The quadrupole moment Θ_xx of divinylamine from energy bounds alone

Divinylamine, C₄H₇N, is the planar all-trans zigzag CH₂–CH–NH–CH–CH₂, numbered 1 to 5 in that order. Its chain bonds lie in the yz plane at ±30° to +y, with the even atoms towards +z, and all its angles are 120°. Its bonds, and their symmetric copies, are C1–C2 = 1.35, C2–N3 = 1.39, C–H = 1.09 and N–H = 1.01 Å. Ĥ is the Coulomb Hamiltonian of 6 π electrons (32 more are frozen) in 5 orbitals: π₁² π₂² π₃² of Hartree–Fock (RHF) in cc-pVDZ, and the 2 virtual π combinations closest to the STO-3G space. Its rounded integrals define a finite-basis problem, not the continuum one. Energies are in mEh, with totals counted from E(RHF) = −209.957 Eh. The Fock levels are π₁ −544 (58% on N3), π₂ −378 (26% each on C1 and C5), π₃ −279, π₄ 274 (26% each on C2 and C4) and π₅ 342 (27% each on C2 and C4). Percentages are uncertified weights of orbitals on atoms and, below, of vectors in excitations i → a of the RHF determinant (only the largest are listed).

ψ is the lowest of 28 ¹A₁ states (in C₂v), and A is the quadrupole moment Θ_xx, ½Σq(3x² − r²) over all charges q, about the centre of nuclear charge (in ea₀²). Operators are projected on these states. Enclose ⟨A⟩ in ψ from the concavity of the lowest energy of Ĥ + λA, using a sharp floor under the second level and these trial states, found anew at each λ in fixed orbitals: Ritz vectors in the Hartree–Fock determinant's Krylov spaces. Bounds are rounded outwards. Widths are taken from the printed bounds; other table entries, intermediate steps and diagnostics use unrounded values.

As exceptions, the worked example's bounds on ⟨A⟩, its δ, each λ* and ratios quoted in the text come from the printed numbers. The Ritz bound U is rounded up, and Temple's L down.

Shell by shell, RHF gives −25.158 (nuclei and frozen electrons) + 2×0.175 (π₁) + 2×4.894 (π₂) + 2×5.151 (π₃) ≈ −4.72. A's spectrum lies between A₋ = −19.4 and A₊ = 14.2. With ψ as a trial state, the lowest ¹A₁ level of Ĥ + λ(A + 4.7) obeys E₀(λ) ≤ E₀(0) + λ(⟨A⟩ + 4.7). So ⟨A⟩ is enclosed by a Ritz bound U ≥ E₀(0) and Temple's L = E − σ²/(β − E) ≤ E₀(±λ), where E and σ are a trial state's mean energy and spread. β is the second level (at λ = 0, 36% π₃ → π₅) rounded down, and is proved by an untimed Cholesky factorization after lifting the lowest state. λ is in mEh per ea₀².

Krylov 4 (4 functions) has U = −48.195. At λ = 2, L = −49.0330 − 11.858²/(332 + 49.0330) ≈ −49.403, so ⟨A⟩ ≥ −4.7 + (−49.403 + 48.195)/2 ≈ −5.31. At λ = −2, L = −47.8911 − 9.1520²/(331 + 47.8911) ≈ −48.113, so ⟨A⟩ ≤ −4.7 + (−48.195 + 48.113)/2 ≈ −4.74.
λ | E | σ | β | L | ⟨A⟩
−10 | −52.102 | 6.73 | 324 | −52.223 | ≤ −4.29
−5 | −48.445 | 7.37 | 329 | −48.590 | ≤ −4.62
−2 | −47.891 | 9.15 | 331 | −48.113 | ≤ −4.74
−1 | −47.976 | 9.82 | 331 | −48.231 | ≤ −4.66
−0.5 | −48.069 | 10.2 | 331 | −48.342 | ≤ −4.40
0 | −48.195 | 10.5 | 331 | −48.487 | –
0.5 | −48.355 | 10.8 | 332 | −48.665 | ≥ −5.64
1 | −48.548 | 11.2 | 332 | −48.877 | ≥ −5.39
2 | −49.033 | 11.9 | 332 | −49.403 | ≥ −5.31
5 | −51.278 | 13.8 | 333 | −51.774 | ≥ −5.42
10 | −57.606 | 16.8 | 333 | −58.331 | ≥ −5.72

Summed over excited states, the uncertified curvature −E₀″(0) is χ = 2×1.19²/380 (36% π₃ → π₅) + 2×4.75²/452 (47% π₃ → π₅) + 2×2.39²/531 (50% π₂ → π₄) + … ≈ 0.134. If the uncertainty δ = U − L(0) = 0.292 and χ stayed constant, ±λ would give a width of 2δ/λ + χλ, which is least, 0.56, at λ* = √(0.584/0.134) ≈ 2.1. Of the actual 0.57, rounding aside, about 48% comes from curvature, 31% from the errors of L and the rest from the error of U. Upper bounds E cannot replace L: doing so at λ = ±0.1 would claim [−4.9926, −4.9792], and miss the true −5.0017.

For each trial space, trying round λ in a range set by λ*, the excitation gap and A's spread, and with the width in units of 0.285, the distance from RHF's −4.717 to the uncertified true −5.002:
trial | dimension | ms each | δ | λ* | best λ tried | lower | upper | width
RHF | 1 | <0.1 | 110 | 41 | ±20 | −14 | 5 | 67
Krylov 2 | 2 | <0.1 | 12 | 13 | ±10 | −7.3 | −3.1 | 15
Krylov 4 | 4 | 0.2 | 0.29 | 2.1 | ±2 | −5.31 | −4.74 | 2.0
Krylov 6 | 6 | 0.2 | 0.0068 | 0.32 | ±0.5 | −5.050 | −4.955 | 0.33
Krylov 8 | 8 | 0.3 | 7.8×10⁻⁵ | 0.034 | ±0.05 | −5.0067 | −4.9968 | 0.035

From Krylov 4 to Krylov 8, δ shrinks 3700-fold and the width 58-fold. The RHF value, −4.71708, is first excluded by Krylov 4, and Krylov 8 proves that correlation in this space lowers ⟨A⟩ by 0.2797 to 0.2897 ea₀². ⟨A⟩ is negative, as Krylov 2 is the first to prove. Of the uncertified shift, −0.285, changes of occupation (chiefly π₁ −0.013, π₂ −0.058, π₃ −0.054, π₄ +0.070 and π₅ +0.056) supply 0.095. The other −0.380 is off-diagonal, A_pq times the density matrix, with its largest terms from π₃–π₅ (2×3.42×(−0.0218) ≈ −0.15), π₂–π₄ (2×3.49×(−0.0159) ≈ −0.11) and π₁–π₃ (2×2.34×(−0.0224) ≈ −0.10).

Varying C2–N3, with new orbitals but λ kept near its best value above, Krylov 8 gives:
C2–N3 | RHF value | β − U | δ | λ | lower | upper
1.20 Å | −2.88 | 365 | 0.00037 | ±0.1 | −3.202 | −3.183
1.39 Å | −4.72 | 379 | 7.8×10⁻⁵ | ±0.05 | −5.0067 | −4.9968
1.50 Å | −5.82 | 392 | 6.2×10⁻⁵ | ±0.02 | −6.0579 | −6.0487
1.70 Å | −7.79 | 407 | 2.8×10⁻⁵ | ±0.02 | −7.9117 | −7.9053

So ⟨A⟩ falls at each step from 1.20 Å to 1.70 Å.